Ground-state energy of soft matter in 3 dimensions with the Hertzian repulsion max(0, 1 − r/2.6)^(5/2)

Identical classical particles lie in 3 dimensions at mean density 1, with the pair energy v(r) = max(0, 1 − r/2.6)^(5/2). They may coincide. Bound e₀, the infimum of the energy per particle e over all periodic configurations, with any cell and any number of particles in it.

Bounds are rounded outwards (lower ones down, upper ones up). Unless stated otherwise, gaps come from the printed bounds, and shares of the gap are rounded so that they add up.

Poisson summation gives, for any smooth and rapidly falling radial h,
e = [ĥ(0) − h(0)]/2 + ½ Σ n (v − h)(r) + ½ Σ m ĥ(k),
where n is the mean number of partners at distance r, m ≥ 0 is the Bragg intensity at |k| > 0 (1 for each reciprocal vector of a lattice), and transforms use exp(−2πik·x). The first term is Cohn and Kumar's bound if h ≤ v and ĥ ≥ 0. Numerically v̂(0) = 5.0994, and v̂ stays above −10⁻⁵ up to k = 4.

The best trial crystal from a wider scan, and four of its rivals, with each pair on a site costing v(0) = 1. Both v and e use the unrounded r, and e covers all shells, with the tail bounded.
crystal | per site | first three r (n) on other sites | v(r) | e, at most
simple cubic | 1 | 1 (6), 1.414 (12), 1.732 (8) | 0.297, 0.140, 0.0644 | 2.16599
fcc | 1 | 1.122 (12), 1.587 (6), 1.944 (24) | 0.243, 0.0947, 0.0320 | 2.17221
A15 | 1 | 1 (1.5), 1.118 (6), 1.225 (6) | 0.297, 0.245, 0.203 | 2.1765
fcc | 2 | 1.414 (24), 2 (12), 2.449 (48) | 0.140, 0.0256, 0.000806 | 2.359
A15 | 2 | 1.26 (3), 1.409 (12), 1.543 (12) | 0.191, 0.142, 0.105 | 2.359

A certificate of degree 3. With x = 0.5πr² and y = πk²/0.5, the transform takes x, x², x³ times e⁻ˣ to 1.5 − y, 3.75 − 5y + y², 13.125 − 26.25y + 10.5y² − y³ times 0.5^(−3/2) e⁻ʸ. So
h = (0.773 − 0.127x + 0.387x² − 0.037x³) e⁻ˣ has
ĥ = 0.5^(−3/2) (1.548125 − 0.83675y − 0.0015y² + 0.037y³) e⁻ʸ.
Interval arithmetic proves h ≤ v and ĥ ≥ 0. It's nearly tight at r = 1.18 (v = 0.2204, h = 0.2199), r = 2.57 (v = 1.430×10⁻⁵, h = −6.492×10⁻⁶) and k = 0.67 (ĥ = 0.0011). With ĥ(0) = 4.3788 it gives e₀ ≥ 1.80.

Higher degrees, verified in the same way, with the best of five widths. Gaps are relative to the correlation energy, 0.3837, by which the upper bound undercuts the 2.5497 of uncorrelated particles. The shells (uncertified) are the first with a weight over 0.001 in the relaxed optimum, the cheapest n, m ≥ 0 that obey Poisson's formula to that degree. No configuration need have them.
degree | x/πr² | r (n) | k (m) | lower bound | gap | seconds (for that width)
3 | 0.5 | 1.178 (16.4), 2.573 (523) | 0.665 (0.2) | 1.812 | 92% | 0.06
7 | 0.5 | 1.069 (9.22), 1.617 (19.1), 2.364 (63.5) | 1.043 (7.54), 1.872 (1871) | 2.1418 | 6.3% | 0.05
15 | 0.8 | 1.059 (8.65), 1.546 (14.2), 1.986 (16) | 1.009 (5.6), 1.367 (12.3) | 2.16281 | 0.83% | 0.09
27 | 1 | 1.059 (8.65), 1.546 (14), 1.827 (2.67) | 1.01 (5.63), 1.369 (12.3) | 2.16352 | 0.64% | 0.2
41 | 1 | 1.059 (8.64), 1.545 (14), 1.83 (2.92) | 1.01 (5.63), 1.369 (12.3) | 2.16354 | 0.64% | 0.3
So 2.16354 ≤ e₀ ≤ 2.16599.

The gap, from unrounded values, shell by shell in the best trial state:
shell | n or m | share of gap
r = 1 | 6 | 8.8%
r = 1.414 | 12 | 6.1%
r = 1.732 | 8 | 0.2%
k = 1 | 6 | 4.2%
k = 1.414 | 12 | 28.7%
k = 1.732 | 8 | 5.7%
Farther shells supply 46.3%.

The last h also proves e₀ ≥ 2.51766ρ − 0.35412 at every density ρ.